Borromean windows of AAABB and its parts, in Gaussian wells

Particles move in the three-dimensional continuum at zero total momentum, with H = Σkᵢpᵢ² + gΣxᵢⱼ v(rᵢⱼ), p = −i∇ and v(r) = −exp(−r²). Here k = ħ²/2m is 1 for A and 1 for B, and x is 0 for AA, 1 for AB and 0.5 for BB. Like particles are bosons. For AAB, ABB, AAAB, AABB and AAABB, numbered as written, bound the critical g above which H has negative spectrum. Which can be bound while none of their parts is?

Bounds are rounded outwards (lower ones down, upper ones up), which can only narrow a proved window. The table's ratios come from the printed bounds, and are also rounded outwards.

Counting nodes at zero energy shows that p² + gv first binds at g₀ ∈ [2.684, 2.6841]. So a pair binds at g₀(kᵢ + kⱼ)/x, which is in [5.368, 5.369] for AB and [10.736, 10.737] for BB.
If the kinetic energy T is at least Σaᵢⱼpᵢⱼ², with each pᵢⱼ conjugate to rᵢⱼ, then H ≥ 0 for g ≤ g₀ min(a/x). The naive shares (kᵢ + kⱼ)/(number of bodies − 1) drop each pair's overall motion, and Hall and Post's (kᵢ + kⱼ)(mᵢ + mⱼ)/Σm do not. Better still, take a simplex with squared edges Dᵢⱼ, put (Dⱼₗ − Dᵢₗ)/2Dᵢⱼ of each spectator's pₗ into pᵢⱼ, match T whenever pᵢ = −pⱼ and the rest vanish, and tune D until a is nearly proportional to x. Shares and their equations are exact rationals, used unrounded, and decimals of a/x are rounded down. In the other direction, a trial state has negative energy above g = ⟨T⟩/⟨−Σxv⟩.

AAB. For AB, the naive a/x = 1 gives 2.684, and Hall and Post's 4/3 gives 3.578. Edges D₁₂ = 38 and D₁₃ = 26 give p₁₂ = (p₁ − p₂)/2 and p₁₃ = (p₁ − p₃)/2 − (3/13)p₂. Matching needs
a₁₂ + (361/338) a₁₃ = 2
(1/4) a₁₂ + (725/676) a₁₃ = 2
so T = (4/363) p₁₂² + (676/363) (p₁₃² + p₂₃²). Now a/x ≥ 1.862, and nothing binds up to 4.997. A Gaussian with ⟨r²⟩ ≈ (4.39, 3.00) has ⟨T⟩ ≤ 2.800 and ⟨Σxv⟩ ≤ −0.3849, so its energy is negative from g = 7.275.

ABB. For AB and BB, the naive a/x = (1, 2) gives 2.684, and Hall and Post's (4/3, 8/3) gives 3.578. Edges D₁₂ = 21 and D₂₃ = 26 give p₁₂ = (p₁ − p₂)/2 + (5/42)p₃ and p₂₃ = (p₂ − p₃)/2. Matching needs
(505/441) a₁₂ + (1/4) a₂₃ = 2
(338/441) a₁₂ + a₂₃ = 2
so T = (1323/841) (p₁₂² + p₁₃²) + (668/841) p₂₃². Now a/x ≥ (1.573, 1.588), and nothing binds up to 4.221. A Gaussian with ⟨r²⟩ ≈ (2.90, 3.56) has ⟨T⟩ ≤ 2.943 and ⟨Σxv⟩ ≤ −0.4786, so its energy is negative from g = 6.150.

AAAB. For AB, the naive a/x = 2/3 gives 1.789, and Hall and Post's 1 gives 2.684. Edges D₁₂ = 136 and D₁₄ = 91 give p₁₂ = (p₁ − p₂)/2 and p₁₄ = (p₁ − p₄)/2 − (45/182)(p₂ + p₃). Matching needs
(3/2) a₁₂ + 1.1168 a₁₄ ≈ 2
(1/2) a₁₂ + 1.1278 a₁₄ ≈ 2
so T ≈ 0.01939 (p₁₂² + p₁₃² + p₂₃²) + 1.765 (p₁₄² + p₂₄² + p₃₄²). Now a/x ≥ 1.764, and nothing binds up to 4.734. A Gaussian with ⟨r²⟩ ≈ (4.50, 3.00) has ⟨T⟩ ≤ 4.000 and ⟨Σxv⟩ ≤ −0.5773, so its energy is negative from g = 6.929.

AABB. For AB and BB, the naive a/x = (2/3, 4/3) gives 1.789, and Hall and Post's (1, 2) gives 2.684. Edges D₁₂ = 79, D₁₃ = 64 and D₃₄ = 65 give p₁₂ = (p₁ − p₂)/2, p₁₃ = (p₁ − p₃)/2 − (15/128)p₂ + (1/128)p₄ and p₃₄ = (p₃ − p₄)/2. Matching needs
a₁₂ + 1.5237 a₁₃ ≈ 2
(1/4) a₁₂ + 1.4044 a₁₃ + (1/4) a₃₄ ≈ 2
1.0315 a₁₃ + a₃₄ ≈ 2
so T ≈ 0.009885 p₁₂² + 1.306 (p₁₃² + p₁₄² + p₂₃² + p₂₄²) + 0.6527 p₃₄². Now a/x ≥ (64/49, 1.305), and nothing binds up to 3.502. A Gaussian with ⟨r²⟩ ≈ (3.71, 3.00, 3.04) has ⟨T⟩ ≤ 4.414 and ⟨Σxv⟩ ≤ −0.8660, so its energy is negative from g = 5.097.

AAABB. For AB and BB, the naive a/x = (1/2, 1) gives 1.342, and Hall and Post's (4/5, 8/5) gives 2.147. Edges D₁₂ = 95, D₁₄ = 73 and D₄₅ = 65 give p₁₂ = (p₁ − p₂)/2, p₁₄ = (p₁ − p₄)/2 − (11/73)(p₂ + p₃) − (4/73)p₅ and p₄₅ = (p₄ − p₅)/2. Matching needs
(3/2) a₁₂ + 1.6936 a₁₄ ≈ 2
(1/2) a₁₂ + 1.5702 a₁₄ + (1/4) a₄₅ ≈ 2
1.1892 a₁₄ + a₄₅ ≈ 2
so T ≈ 0.005166 (p₁₂² + p₁₃² + p₂₃²) + 1.176 (p₁₄² + p₁₅² + p₂₄² + p₂₅² + p₃₄² + p₃₅²) + 0.6010 p₄₅². Now a/x ≥ (1.176, 1.202), and nothing binds up to 3.156. A Gaussian with ⟨r²⟩ ≈ (3.94, 3.03, 2.72) has ⟨T⟩ ≤ 5.752 and ⟨Σxv⟩ ≤ −1.250, so its energy is negative from g = 4.602.

Sums of correlated Gaussians (their number and time in brackets) give upper bounds. The last column is the critical g relative to the g at which one of the cluster's pairs first binds, so it is at most 1.
cluster | critical g ≥ | ≤, small basis | ≤, large basis | ratio
AAB | 4.997 | 5.380 (8, 0.1 s) | 5.329 (32, 0.7 s) | [0.930, 0.993]
ABB | 4.221 | 4.964 (8, 0.1 s) | 4.937 (32, 0.9 s) | [0.786, 0.920]
AAAB | 4.734 | 5.334 (6, 0.2 s) | 5.255 (28, 2.0 s) | [0.881, 0.979]
AABB | 3.502 | 4.330 (10, 0.2 s) | 4.320 (48, 6.1 s) | [0.652, 0.805]
AAABB | 3.156 | 3.993 (6, 0.3 s) | 3.973 (28, 12 s) | [0.587, 0.741]
AAB is bound with no bound part for 5.329 < g ≤ 5.368. ABB is bound with no bound part for 4.937 < g ≤ 5.368. AAAB has negative spectrum before any pair does, but AAB is only excluded up to 4.997, so which of them binds first is undecided. AABB has negative spectrum before any pair does, but ABB is only excluded up to 4.221, so which of them binds first is undecided. AAABB has negative spectrum before any pair does, but AABB is only excluded up to 3.502, so which of them binds first is undecided.